The 0–0 Franck–Condon factor for ¹⁴N¹⁶O → ¹⁴N¹⁶O⁺

In the photoionization of ¹⁴N¹⁶O, each electronic state has a vibrational Hamiltonian H = −B d²/dρ² + V on ρ = r/rₑ > 0, where r is the bond length and z = 1 − 1/ρ. In cm⁻¹, for the reduced mass 7.4664 u, without rotation or electron spin:

¹⁴N¹⁶O (²Π): rₑ = 1.156 Å, B = 1.69, V = 537000z² − 470000z³ − 730000z⁴ − 290000z⁵ + 9800000z⁶, fitted to CCSD(T)/def2-TZVPP energies from 0.98 to 1.43 Å.
¹⁴N¹⁶O⁺ (¹Σ⁺): rₑ = 1.068 Å, B = 1.979, V = 711000z² − 610000z³ − 1040000z⁴ − 220000z⁵ + 13000000z⁶, fitted to CCSD(T)/def2-TZVPP energies from 0.91 to 1.30 Å.

Outside those ranges each V is only made to keep a single well. These rounded numbers define the problem. Use energy bounds to enclose q, the squared overlap in r of the two exact ground states. All claims are about this model, not about experiment.

Bounds, including any figure marked "at least", are rounded outwards (lower ones down, upper ones up), with Eckart's ε − L and α rounded up, and β − L down. Percentages, ratios and ⟨V⟩ (as ε less the kinetic energy) come from the printed numbers, but ε − L for several functions does not.

If a trial state has energy ε, and L ≤ E₀ and ε < β ≤ E₁, then Eckart's inequality limits its angle α from the ground state: sin²α ≤ (ε − L)/(β − L), in radians. A better L is Temple's, ε − σ²/(β − ε), where σ² is the energy variance. Kratzer's potential D(z − η)² supplies a first L, and β, through its levels D(1 − η)²(1 − g/n²), with g = D/B and n = v + ½ + √(g + ¼).

For ¹⁴N¹⁶O, V ≥ 402500(z − 0.00036)² − 0.3 (g = 238170) gives L = 823, and V ≥ 404000(z − 0.001)² − 2 gives β = 2461. The state ρ^561.66 exp(−560ρ) has kinetic energy 1.69·560²/1122.32 = 472.222 and ⟨V⟩ ≈ 476.479, so ε ≤ 948.701. Then sin²α ≤ 126/1638, and α ≤ 0.282. Its energy variance is 941.1, so Temple's bound is L = 948.078, which gives sin²α ≤ 0.623/1512 and α ≤ 0.0204. On a grid, uncertified, α = 0.0055.

For ¹⁴N¹⁶O⁺, V ≥ 534500(z − 0.00035)² − 0.3 (g = 270090) gives L = 1026, and V ≥ 537000(z − 0.001)² − 8 gives β = 3065. The state ρ^597.64 exp(−596ρ) has kinetic energy 1.979·596²/1194.28 = 588.616 and ⟨V⟩ ≈ 592.857, so ε ≤ 1181.473. Then sin²α ≤ 156/2039, and α ≤ 0.281. Its energy variance is 1302, so Temple's bound is L = 1180.781, which gives sin²α ≤ 0.692/1884 and α ≤ 0.0192. On a grid, uncertified, α = 0.0052.

In r the trial states decay as exp(−484.42907r) and exp(−558.05243r), and peak at 1.1594 and 1.0709 Å. With I(n, k) = Γ(n)/kⁿ their overlap is

I(1160.3, 1042.4815)/√(I(1124.32, 968.85814)·I(1196.28, 1116.10486)) ≈ 0.40102 ≈ cos 1.15817.

Angles between states obey the triangle inequality, so with Temple's bounds the exact states are 1.15817 ± 0.0396 apart, and 0.132 ≤ q ≤ 0.191. The table's later rows mix in neighbouring powers of ρ, equally on both sides, and θ is the angle between the two trial states.

functions | L from | ε − L of ¹⁴N¹⁶O | α of ¹⁴N¹⁶O | ε − L of ¹⁴N¹⁶O⁺ | α of ¹⁴N¹⁶O⁺ | θ | q | width/0.161413 | time
1 | Kratzer | 126 | 0.282 | 156 | 0.281 | 1.1582 | [0.00, 0.69] | 427% | –
1 | Temple | 0.623 | 0.0204 | 0.692 | 0.0192 | 1.15817 | [0.132, 0.191] | 37% | 6 ms
3 | Temple | 0.617 | 0.0203 | 0.691 | 0.0192 | 1.15822 | [0.132, 0.191] | 37% | 10 ms
5 | Temple | 0.000211 | 0.000374 | 0.000225 | 0.000346 | 1.1573817 | [0.1608, 0.1620] | 0.74% | 10 ms
7 | Temple | 2.39×10⁻⁵ | 0.000126 | 2.69×10⁻⁵ | 0.000120 | 1.1573680 | [0.16122, 0.16159] | 0.23% | 20 ms
9 | Temple | 4.43×10⁻⁸ | 5.42×10⁻⁶ | 4.72×10⁻⁸ | 5.01×10⁻⁶ | 1.15736641 | [0.161397, 0.161413] | 0.0099% | 30 ms

Three functions gain almost nothing over one. From 1 to 9 functions the sum of Temple's two gaps shrinks 1.4×10⁷-fold, but that of the angles, which go as their square roots, only 3800-fold. In the last row ¹⁴N¹⁶O contributes 52% of the total. Harmonic states exp(−a(r − rₑ)²/2), with a₁ = 421.821 and a₂ = 525.496 Å⁻² and centres 0.088 Å apart, would give q = [2√(a₁a₂)/(a₁ + a₂)]·exp(−0.088²a₁a₂/(a₁ + a₂)) ≈ 0.162340, too high by at least 0.00092. In the Franck–Condon approximation, at least 83.8% of the transitions leave ¹⁴N¹⁶O⁺ vibrationally excited. The nine functions put the zero-point energies in [948.53468, 948.53469] and [1181.2869, 1181.2870], so it changes by an amount in [232.7522, 232.7524] cm⁻¹.

Gaps and ratios use the printed bounds unless stated. Intermediate decimals and uncertified values are each rounded from full precision.